Density-matrix bounds for 1-azabutadiene (H₂CCHCHNH) as it twists about C1–C2, (8e, 7o)

The model geometry is planar Cs, with these bond lengths in Å: C1–C2 1.33; C2–C3 1.46; C3–N 1.26; C1–H1 1.08; C1–H2 1.08; C2–H3 1.08; C3–H4 1.09; N–H5 1.02. Angles: C3–C2–C1 123°, N–C3–C2 128°, H3–C2–C1 121°, H1–C1–C2 122°, H2–C1–C2 121°, H4–C3–C2 116°, H5–N–C3 114°. Dihedrals: N–C3–C2–C1 180°, C3–C2–C1–H1 180°, H5–N–C3–C2 0°. From there the two halves turn rigidly about C1–C2, until the dihedral H1–C1–C2–C3 is θ = 180°, 160°, 140°, 125°, 110°, 100° and 90°. At each point H is the Coulomb Hamiltonian of 8 electrons in the 7 natural orbitals of a singlet CASSCF/6-31G solution, with 11 inner orbitals kept full. This finite model is defined by its integrals in double precision, and its lower bounds say nothing about the continuum.

Orbitals at 180° (main atomic weights):
1: nonbonding; N 2s 37%, N 2p 33%
2: σ(C1–C2); C1 2p 38%, C2 2p 37%
3: π(C–C, C–N); C2 2p 37%, C3 2p 25%, C1 2p 25%
4: π(C1–C2, C3–N); N 2p 42%, C1 2p 24%, C3 2p 21%
5: π*(C1–C2, C3–N); N 2p 34%, C3 2p 28%, C1 2p 27%
6: π*(C–C, C–N); C2 2p 39%, C3 2p 26%, C1 2p 24%
7: σ*(C1–C2); C1 2p 27%, C2 2p 25%, C2 2s 24%

E(θ) is H's lowest singlet eigenvalue, in millihartree (mEh) from −170.842 hartree. The correlation energy will mean its depth below the restricted Hartree–Fock solution of H that is reached from Φ, the closed-shell determinant of these orbitals with most weight in that state. How do the lower bounds hold up along this path, and do MP2 or coupled cluster fall below them?

Energy bounds are rounded outwards (lower ones down, upper ones up), and MP2, CCSD and CCSD(T) energies towards E. The bounds' gaps, and the percentages that follow, come from the printed numbers.

⟨H⟩ is linear in the one- and two-electron density matrices (the moments), so its minimum under conditions that every state obeys is a lower bound, here certified in interval arithmetic. The minimizing moments are called the optimum. With annihilators a, occupations n = a†a and their total N, ⟨B†B⟩ ≥ 0 for any linear combination B of monomials aa (D), a†a† (Q) or a†a (G). For aaa (T1) or a†aa (T2), the three-electron terms cancel in ⟨B†B + BB†⟩ ≥ 0. The moments are spin-invariant, and obey the sum rules ⟨X(N − 8)⟩ = ⟨XS_z⟩ = 0 for X = 1 or a†a.

Full CI gives the trial state Ψ, which is numerically exact, so the gaps below are the lower bounds' own slack.
θ | natural occupations | weight of Φ | correlation energy | E ≤
180° | 2.00 1.98 1.93 1.89 0.11 0.06 0.02 | 0.91 | 93.5 | −93.335
160° | 2.00 1.98 1.93 1.89 0.12 0.06 0.02 | 0.90 | 94.1 | −85.080
140° | 2.00 1.98 1.93 1.87 0.13 0.07 0.02 | 0.89 | 96.3 | −60.818
125° | 2.00 1.98 1.92 1.84 0.17 0.07 0.02 | 0.88 | 99.9 | −33.274
110° | 2.00 1.98 1.92 1.73 0.27 0.08 0.02 | 0.82 | 108 | −0.618
100° | 2.00 1.99 1.91 1.49 0.51 0.09 0.01 | 0.70 | 122 | 19.240
90° | 2.00 1.99 1.91 1.00 1.00 0.09 0.01 | 0.02 | 159 | 28.089
At 90°, Φ's low weight depends on the choice of orbitals: Ψ's leading configuration has two open shells, and mixing those gives a closed-shell determinant with at least half that configuration's weight.

Lower bounds, with each gap as a share of the correlation energy:
θ | DQ | DQG | DQG+T1 | DQG+T1+T2
180° | −229.6 (146%) | −97.37 (4.3%) | −94.301 (1.0%) | −93.420 (0.091%)
160° | −220.8 (144%) | −89.27 (4.5%) | −86.061 (1.0%) | −85.166 (0.091%)
140° | −194.6 (139%) | −65.53 (4.9%) | −61.846 (1.1%) | −60.905 (0.090%)
125° | −164.3 (131%) | −38.79 (5.5%) | −34.369 (1.1%) | −33.362 (0.088%)
110° | −137.4 (127%) | −7.46 (6.3%) | −1.853 (1.1%) | −0.708 (0.083%)
100° | −134.5 (126%) | 11.70 (6.2%) | 17.881 (1.1%) | 19.147 (0.076%)
90° | −132.7 (101%) | 20.97 (4.5%) | 26.896 (0.75%) | 28.006 (0.052%)
mean seconds | 0.1 | 0.3 | 0.6 | 5.1

Next is the DQG optimum, uncertified. An eigenvalue is the least value of a condition's mean square over B with coefficients of norm 1 (– if above −10⁻⁵).
θ | DQG gap | largest difference from Ψ's occupations | T1 eigenvalue | T2 eigenvalue | gap closed by T1
180° | 4.035 | 0.010 | −0.0057 | −0.0094 | 76%
160° | 4.19 | 0.011 | −0.0057 | −0.0095 | 77%
140° | 4.712 | 0.013 | −0.0059 | −0.010 | 78%
125° | 5.516 | 0.016 | −0.0061 | −0.011 | 80%
110° | 6.842 | 0.016 | −0.0075 | −0.013 | 82%
100° | 7.54 | 0.0049 | −0.0097 | −0.016 | 82%
90° | 7.119 | 0.0029 | −0.011 | −0.017 | 83%

At 180°, Ψ has the leading weights |2222000⟩ 0.906, |2220200⟩ 0.030, |2211110⟩ 0.029 (digits are occupations of that point's natural orbitals, in order). The DQG optimum violates T2, for example on orbitals 3 [π(C–C, C–N)], 4 [π(C1–C2, C3–N)], 5 [π*(C1–C2, C3–N)] and 6 [π*(C–C, C–N)]. Take B₁ = a†₄↓a₆↑a₃↑, B₂ = a†₅↓a₆↑a₅↑ and B₃ = a†₆↓a₆↑a₅↑ (braces are anticommutators).
rounded mean of | Ψ | DQG
{B₁†, B₁} = n₃↑(1−n₄↓)n₆↑ + (1−n₃↑)n₄↓(1−n₆↑) = n₄↓ − n₃↑n₄↓ + n₃↑n₆↑ − n₄↓n₆↑ | 0.0127 | 0.0080
{B₂†, B₂} = n₅↑(1−n₅↓)n₆↑ + (1−n₅↑)n₅↓(1−n₆↑) | 0.0026 | 0.0038
{B₃†, B₃} = n₅↑n₆↑(1−n₆↓) + (1−n₅↑)(1−n₆↑)n₆↓ | 0.0035 | 0.0029
{B₁†, B₂} = [n₆↑ + (1−n₆↑)]a†₃↑a†₅↓a₅↑a₄↓ = a†₃↑a†₅↓a₅↑a₄↓ | 0.0000 | −0.0014
{B₁†, B₃} = [n₆↑ + (1−n₆↑)]a†₃↑a†₆↓a₅↑a₄↓ = a†₃↑a†₆↓a₅↑a₄↓ | −0.0035 | −0.0052
{B₂†, B₃} = −[n₅↑n₆↑ − (1−n₅↑)(1−n₆↑)]a†₆↓a₅↓ = (1 − n₅↑ − n₆↑)a†₆↓a₅↓ | −0.0022 | −0.0038
For B = B₁ + B₂ + B₃, the last column gives ⟨B†B + BB†⟩ = 0.0080 + 0.0038 + 0.0029 − 2×0.0014 − 2×0.0052 − 2×0.0038 = −0.0061, against 0.0074 in Ψ. Alone, this 3×3 block gives E ≥ −97.16, closing 5.2% of the gap.

That optimum also violates T1, for example on orbitals 2 [σ(C1–C2)], 4 [π(C1–C2, C3–N)] and 7 [σ*(C1–C2)]. Take B₁ = a₇↓a₄↑a₂↑ and B₂ = a₇↑a₄↓a₂↑.
rounded mean of | Ψ | DQG
{B₁†, B₁} = n₂↑n₄↑n₇↓ + (1−n₂↑)(1−n₄↑)(1−n₇↓) = 1 − n₂↑ − n₄↑ − n₇↓ + n₂↑n₄↑ + n₂↑n₇↓ + n₄↑n₇↓ | 0.0034 | 0.0013
{B₂†, B₂} = n₂↑n₄↓n₇↑ + (1−n₂↑)(1−n₄↓)(1−n₇↑) | 0.0009 | −0.0004
{B₁†, B₂} = [n₂↑ + (1−n₂↑)]a†₄↑a†₇↓a₇↑a₄↓ = a†₄↑a†₇↓a₇↑a₄↓ | 0.0006 | 0.0018
The last column's −0.0004 for B₂ is already impossible, and the cross term makes it worse. For B = B₁ − B₂, ⟨B†B + BB†⟩ = 0.0013 − 0.0004 − 2×0.0018 = −0.0027, against 0.0031 in Ψ. Alone, this 2×2 block gains next to nothing.

At 100°, where the DQG gap is largest in mEh, Ψ has the leading weights |2222000⟩ 0.703, |2220200⟩ 0.224, |2211110⟩ 0.031. The DQG optimum violates T2, for example on orbitals 3 [π(C2–C3, C3–N)], 4 [mixed], 5 [nonbonding] and 6 [π*(C2–C3, C3–N)]. Take B₁ = a†₆↓a₆↑a₄↑ and B₂ = a†₅↓a₆↑a₃↑.
rounded mean of | Ψ | DQG
{B₁†, B₁} = n₄↑n₆↑(1−n₆↓) + (1−n₄↑)(1−n₆↑)n₆↓ = n₆↓ + n₄↑n₆↑ − n₄↑n₆↓ − n₆↑n₆↓ | 0.0089 | 0.0043
{B₂†, B₂} = n₃↑(1−n₅↓)n₆↑ + (1−n₃↑)n₅↓(1−n₆↑) | 0.0034 | −0.0009
{B₁†, B₂} = −[n₆↑ + (1−n₆↑)]a†₄↑a†₅↓a₆↓a₃↑ = −a†₄↑a†₅↓a₆↓a₃↑ | 0.0039 | 0.0046
The last column's −0.0009 for B₂ is already impossible, and the cross term makes it worse. For B = B₁ − B₂, ⟨B†B + BB†⟩ = 0.0043 − 0.0009 − 2×0.0046 = −0.0058, against 0.0045 in Ψ. Alone, this 2×2 block gives E ≥ 11.91, closing 2.8% of the gap.

That optimum also violates T1, for example on orbitals 3 [π(C2–C3, C3–N)], 4 [mixed], 5 [nonbonding] and 6 [π*(C2–C3, C3–N)]. Take B₁ = a₆↑a₅↓a₃↑ and B₂ = a₅↓a₅↑a₄↑.
rounded mean of | Ψ | DQG
{B₁†, B₁} = n₃↑n₅↓n₆↑ + (1−n₃↑)(1−n₅↓)(1−n₆↑) = 1 − n₃↑ − n₅↓ − n₆↑ + n₃↑n₅↓ + n₃↑n₆↑ + n₅↓n₆↑ | 0.0234 | 0.0202
{B₂†, B₂} = n₄↑n₅↑n₅↓ + (1−n₄↑)(1−n₅↑)(1−n₅↓) | 0.0028 | 0.0003
{B₁†, B₂} = −[n₅↓ + (1−n₅↓)]a†₃↑a†₆↑a₅↑a₄↑ = −a†₃↑a†₆↑a₅↑a₄↑ | 0.0055 | 0.0084
In the last column the cross term's size exceeds the Cauchy–Schwarz limit √(0.0202×0.0003) = 0.0025. For B = B₁ − 2B₂, ⟨B†B + BB†⟩ = 0.0202 + 4×0.0003 − 4×0.0084 = −0.0122, against 0.0126 in Ψ. Alone, this 2×2 block gives E ≥ 11.78, closing 1.1% of the gap.

At 90°, Ψ has the leading weights |2221100⟩ 0.891, |2211110⟩ 0.035, |2201120⟩ 0.024. The DQG optimum violates T1, for example on orbitals 3 [π(C2–C3, C3–N)], 4 [nonbonding] and 6 [π*(C2–C3, C3–N)]. Take B₁ = a₄↑a₃↓a₃↑, B₂ = a₆↓a₆↑a₄↑ and B₃ = a₆↑a₄↓a₃↑.
rounded mean of | Ψ | DQG
{B₁†, B₁} = n₃↑n₃↓n₄↑ + (1−n₃↑)(1−n₃↓)(1−n₄↑) = 1 − n₃↑ − n₃↓ − n₄↑ + n₃↑n₃↓ + n₃↑n₄↑ + n₃↓n₄↑ | 0.479 | 0.488
{B₂†, B₂} = n₄↑n₆↑n₆↓ + (1−n₄↑)(1−n₆↑)(1−n₆↓) | 0.479 | 0.487
{B₃†, B₃} = n₃↑n₄↓n₆↑ + (1−n₃↑)(1−n₄↓)(1−n₆↑) | 0.024 | 0.017
{B₁†, B₂} = [n₄↑ + (1−n₄↑)]a†₃↑a†₃↓a₆↓a₆↑ = a†₃↑a†₃↓a₆↓a₆↑ | −0.152 | −0.172
{B₁†, B₃} = [n₃↑ + (1−n₃↑)]a†₃↓a†₄↑a₆↑a₄↓ = a†₃↓a†₄↑a₆↑a₄↓ | 0.084 | 0.084
{B₂†, B₃} = −[n₆↑ + (1−n₆↑)]a†₄↑a†₆↓a₄↓a₃↑ = −a†₄↑a†₆↓a₄↓a₃↑ | −0.084 | −0.084
For B = B₁ − B₂ − 7B₃, the last column gives ⟨B†B + BB†⟩ = 0.488 + 0.487 + 49×0.017 + 2×0.172 − 14×0.084 − 14×0.084 = −0.200, against 0.086 in Ψ. Alone, this 3×3 block, the better of two tried, gives E ≥ 21.35, closing 5.3% of the gap.

MP2, CCSD (iterated from the CISD amplitudes) and CCSD(T) are floating-point values for the same H, on the restricted Hartree–Fock solution that Φ relaxes to. A value below a lower bound is marked with the first rung that shows it. A ? means that the printed bounds do not decide. Unmarked values lie above E.
θ | HOMO–LUMO gap (hartree) | MP2 | CCSD | CCSD(T)
180° | 0.53 | −62.9 | −92.92 | −93.142
160° | 0.52 | −54.1 | −84.66 | −84.887
140° | 0.49 | −27.9 | −60.37 | −60.626
125° | 0.45 | 3.2 | −32.81 | −33.110
110° | 0.39 | 45.0 | −0.23 | −0.656 ?
100° | 0.33 | 81.0 | 19.268 | 18.46 < DQG+T1+T2
90° | 0.28 | 126.7 | 27.00 < DQG+T1+T2 | 24.2 < DQG+T1
CCSD(T) is below this H's exact energy at 100° and 90°, at 90° by at least 28.006 − 24.2 = 3.806 mEh (2.4% of the correlation energy). CCSD is below this H's exact energy at 90°, by at least 28.006 − 27.00 = 1.006 mEh (0.63% of the correlation energy).

One point's lower bound and another's upper bound enclose E(90°) − E(180°), which the trial energies put at 121.424.
conditions | at least | at most | width over that
DQG | 20.97 − (−93.335) = 114.305 | 28.089 − (−97.37) = 125.459 | 9.2%
DQG+T1 | 26.896 − (−93.335) = 120.231 | 28.089 − (−94.301) = 122.39 | 1.8%
DQG+T1+T2 | 28.006 − (−93.335) = 121.341 | 28.089 − (−93.420) = 121.509 | 0.14%
DQG proves that 180° is the lowest of these points in this orbital space, whereas DQ cannot rule out 160°, 140°, 125°, 110°, 100° or 90°.